The third light-hole miniband of a GaAs/AlGaAs superlattice with eight layers in 30.5 nm

At zero in-plane momentum, a light hole's envelope u(z) has H = −(d/dz) p (d/dz) + V, with p = (38.1/m) meV nm² for a relative mass m. These model layers repeat without end:

layer | material | d (nm) | V (meV) | m
1 | Al0.2Ga0.8As | 2 | 100 | 0.11
2 | GaAs | 5 | 0 | 0.09
3 | Al0.2Ga0.8As | 3 | 100 | 0.11
4 | GaAs | 7 | 0 | 0.09
5 | Al0.2Ga0.8As | 2 | 100 | 0.11
6 | GaAs | 4 | 0 | 0.09
7 | Al0.2Ga0.8As | 3.5 | 100 | 0.11
8 | GaAs | 4 | 0 | 0.09

Enclose miniband 3 for all Bloch vectors, in meV.

All bounds are rounded outwards (lower ones down, upper ones up). Widths, gaps and percentages come from the printed bounds.

A free (Neumann) cut lets u jump, so it can only lower the levels. A hard (Dirichlet) one forces u = 0, and can only raise them. Neither leaves any dependence on the Bloch vector. Cutting all eight interfaces leaves boxes with levels V + p(jπ/d)², from j = 0 if free and j = 1 if hard. Here p ≈ 346.36, 423.33, 346.36, 423.33, 346.36, 423.33, 346.36, 423.33 and pπ²/d² ≈ 854.6, 167.1, 379.8, 85.27, 854.6, 261.1, 279.1, 261.1. Rounded outwards, the free levels start 0, 0, 0, 0 and the hard ones 86, 168, 262, 262.

Cutting through the middles of layers 1, 3, 5 and 7 leaves four wells.

between layers | lowest free levels ≥ | lowest hard levels ≤
1 and 3 | 27.6, 131.7 | 72.2, 292.5
3 and 5 | 19.9, 91.2 | 45.2, 182.2
5 and 7 | 34.6, 159.0 | 91.5, 368.6
7 and 1 | 34.6, 159.0 | 91.5, 368.6

Sorted, these put miniband 3 in [34.6, 91.5] and miniband 4 above 34.6, which doesn't separate them.

Each level is certified by a count. A layer's solution with end values u and w gives ⟨H − E⟩ = a(u² + w²) − 2buw, where q = √(|E − V|/p), a = pq cot qd and b = pq/sin qd (hyperbolic if E < V). Adding these forms gives an exact Schur complement, a cyclic matrix in which neighbouring interfaces couple by −b (the last by +b if u is antiperiodic). So the levels below E number Σ ⌊qd/π⌋, over layers with E > V, plus that matrix's negative pivots (Wittrick–Williams).

By Floquet theory the bottom of miniband 3 is the third periodic level. At E = 51.1, with p and q unrounded in the later columns:

layer | E − V | q | qd | a | b
1 | −48.9 | 0.3757 | 0.751 | 204.617 | 157.895
2 | 51.1 | 0.3474 | 1.737 | −24.697 | 149.138
3 | −48.9 | 0.3757 | 1.127 | 160.657 | 94.199
4 | 51.1 | 0.3474 | 2.432 | −171.265 | 225.752
5 | −48.9 | 0.3757 | 0.751 | 204.617 | 157.895
6 | 51.1 | 0.3474 | 1.390 | 26.927 | 149.524
7 | −48.9 | 0.3757 | 1.315 | 150.357 | 75.300
8 | 51.1 | 0.3474 | 1.390 | 26.927 | 149.524

From the interface before layer 1, the diagonal is 231.544, 179.920, 135.960, −10.608, 33.352, 231.544, 177.284, 177.284 and the corner entry −149.524. These rounded entries have pivots 232, 72.2, −172, 41.0, −1209, 252, 88.6, 1.5, of the same signs as the exact ones, so the count is 0 + 2 = 2 and the bottom is above 51.1.

The top of miniband 3 is the third antiperiodic level. At E = 58.9:

layer | E − V | q | qd | a | b
1 | −41.1 | 0.3445 | 0.689 | 199.75 | 160.20
2 | 58.9 | 0.3730 | 1.865 | −47.85 | 165.00
3 | −41.1 | 0.3445 | 1.033 | 153.90 | 97.21
4 | 58.9 | 0.3730 | 2.611 | −269.16 | 312.06
5 | −41.1 | 0.3445 | 0.689 | 199.75 | 160.20
6 | 58.9 | 0.3730 | 1.492 | 12.46 | 158.40
7 | −41.1 | 0.3445 | 1.206 | 142.83 | 78.51
8 | 58.9 | 0.3730 | 1.492 | 12.46 | 158.40

From the interface before layer 1, the diagonal is 212.21, 151.90, 106.05, −115.26, −69.41, 212.21, 155.29, 155.29 and the corner entry 158.40. These rounded entries have pivots 212, 31.0, −773, −103, 876, 183, 18.1, −4.0, of the same signs as the exact ones, so the count is 0 + 3 = 3 and the top is below 58.9.

Bisecting on the same count gives the levels for each choice of cut:

cut at | bottom ≥ | top ≤ | excess over the last row's width | time
every interface | 0 | 262 | 3307% | –
every barrier | 34.6 | 91.5 | 640% | 0.6 s
middle of layer 1 only | 39.6 | 61.6 | 186% | 0.1 s on average
middle of layer 2 only | 44.7 | 64.9 | 163% | –
middle of layer 3 only | 51.14 | 58.84 | 0.13% | –
middle of layer 4 only | 39.9 | 68.4 | 271% | –
middle of layer 5 only | 42.0 | 61.2 | 150% | –
middle of layer 6 only | 49.3 | 65.9 | 116% | –
middle of layer 7 only | 49.9 | 66.0 | 109% | –
middle of layer 8 only | 45.8 | 59.4 | 77% | –
no cut | 51.15 | 58.84 | – | 0.1 s

The free cut in layer 1 loses about 12 at the bottom. Adding γu² just after it and subtracting γu² just before it changes nothing in the uncut crystal, but makes the bound 51.02 at γ = −600, 51.15 at γ = −1200 and 51.11 at γ = −2400 meV nm. These γ are chosen from the uncut crystal's edge state, as about half, once and twice its p(du/dz)/u ≈ −1194 there.

With no cut, the bottom is also at most 51.16 and the top at least 58.83, so the width lies in [7.67, 7.69]. Miniband 2 ends in [38.52, 38.53], so the gap below lies in [12.62, 12.64]. Miniband 4 starts in [68.37, 68.38], so the gap above lies in [9.53, 9.55].